Is the ground state in a magnetic field rotationally symmetric?

(a) A particle in the plane has H = −∇² − BL + B²r²/4 + v, with L its angular momentum, B = 10 and v = r²/4 + 4/r⁴. Let E(m) be its lowest energy with L = m. Without a field the ground state has m = 0. Prove or refute that it still has.
(b) As in (a), with v = r² + 4/r⁴.

Bounds are rounded outwards (lower ones down, upper ones up). Differences and percentages come from the rounded numbers as printed.

(a) For ψ = rᵐe^(imθ)f(r) with m ≥ 0, f is a radial function in 2m + 2 dimensions with V = v + B²r²/4 − mB, and E(−m) = E(m) + 2mB.

For m = 5, V = 101r²/4 − 50 + 4/r⁴. Take f = φ = r e^(−5r²/2), so that f′/φ = 1/r − 5r. Averaging over the normalized φ², ⟨rⁿ⁺²⟩/⟨rⁿ⟩ = (n + 14)/10, so ⟨1/r⁴⟩ = 5/6, ⟨1/r²⟩ = 5/6 and ⟨r²⟩ = 7/5. Then
  kinetic = ⟨25r² − 10 + 1/r²⟩ = 35 − 10 + 5/6 = 155/6
  potential = ⟨101r²/4 − 50 + 4/r⁴⟩ = 707/20 − 50 + 10/3 = −679/60
and E(5) ≤ 155/6 − 679/60 = 871/60 < 14.52.

For m = 0, V = 101r²/4 + 4/r⁴. For real W(r), integrating ‖ψ′ + Wψ‖² by parts gives H = A†A + U, with A = d/dr + W and U = V + div W − W², where div W = W′ + W/r (it is enough to treat ψ that vanish near r = 0). As A†A ≥ 0, E(0) ≥ inf U, and a number lies under U if the difference can be written with no negative term. With W = ar, U = (101/4 − a²)r² + 2a + 4/r⁴, and inf U is largest near a = 1.43. For W = r,
  div W = 2 and W² = r²
  U = 97r²/4 + 2 + 4/r⁴
  r⁴(U − 105/4) = 97r⁶/4 − 97r⁴/4 + 4 = (r² − 2/3)²(97r²/4 + 97/12) + 11/27 ≥ 0
so E(0) ≥ 105/4 = 26.25.

So the claim is false. Uncertified, the levels for m = 0 to 5 are 38.154, 29.453, 23.188, 18.942, 16.191 and 14.446. The proved E(0) − E(5) ≥ 26.25 − 14.52 = 11.73 is 49% of the numerical difference.

(b) For m = 5, V = 26r² − 50 + 4/r⁴. Take f = φ = r² e^(−3r²), so that f′/φ = 2/r − 6r. Averaging over the normalized φ², ⟨rⁿ⁺²⟩/⟨rⁿ⟩ = (n + 16)/12, so ⟨1/r⁴⟩ = 6/7, ⟨1/r²⟩ = 6/7 and ⟨r²⟩ = 4/3. Then
  kinetic = ⟨36r² − 24 + 4/r²⟩ = 48 − 24 + 24/7 = 192/7
  potential = ⟨26r² − 50 + 4/r⁴⟩ = 104/3 − 50 + 24/7 = −250/21
and E(5) ≤ 192/7 − 250/21 = 326/21 < 15.53.

For m = 0, V = 26r² + 4/r⁴. With W = ar, U = (26 − a²)r² + 2a + 4/r⁴, and inf U is largest near a = 1.44. For W = r,
  div W = 2 and W² = r²
  U = 25r² + 2 + 4/r⁴
  r⁴(U − 27) = 25r⁶ − 25r⁴ + 4 = (r² − 2/3)²(25r² + 25/3) + 8/27 ≥ 0
so E(0) ≥ 27.

So the claim is false. Uncertified, the levels for m = 0 to 5 are 38.845, 30.157, 23.932, 19.752, 17.088 and 15.449. The proved E(0) − E(5) ≥ 27 − 15.53 = 11.47 is 49% of the numerical difference.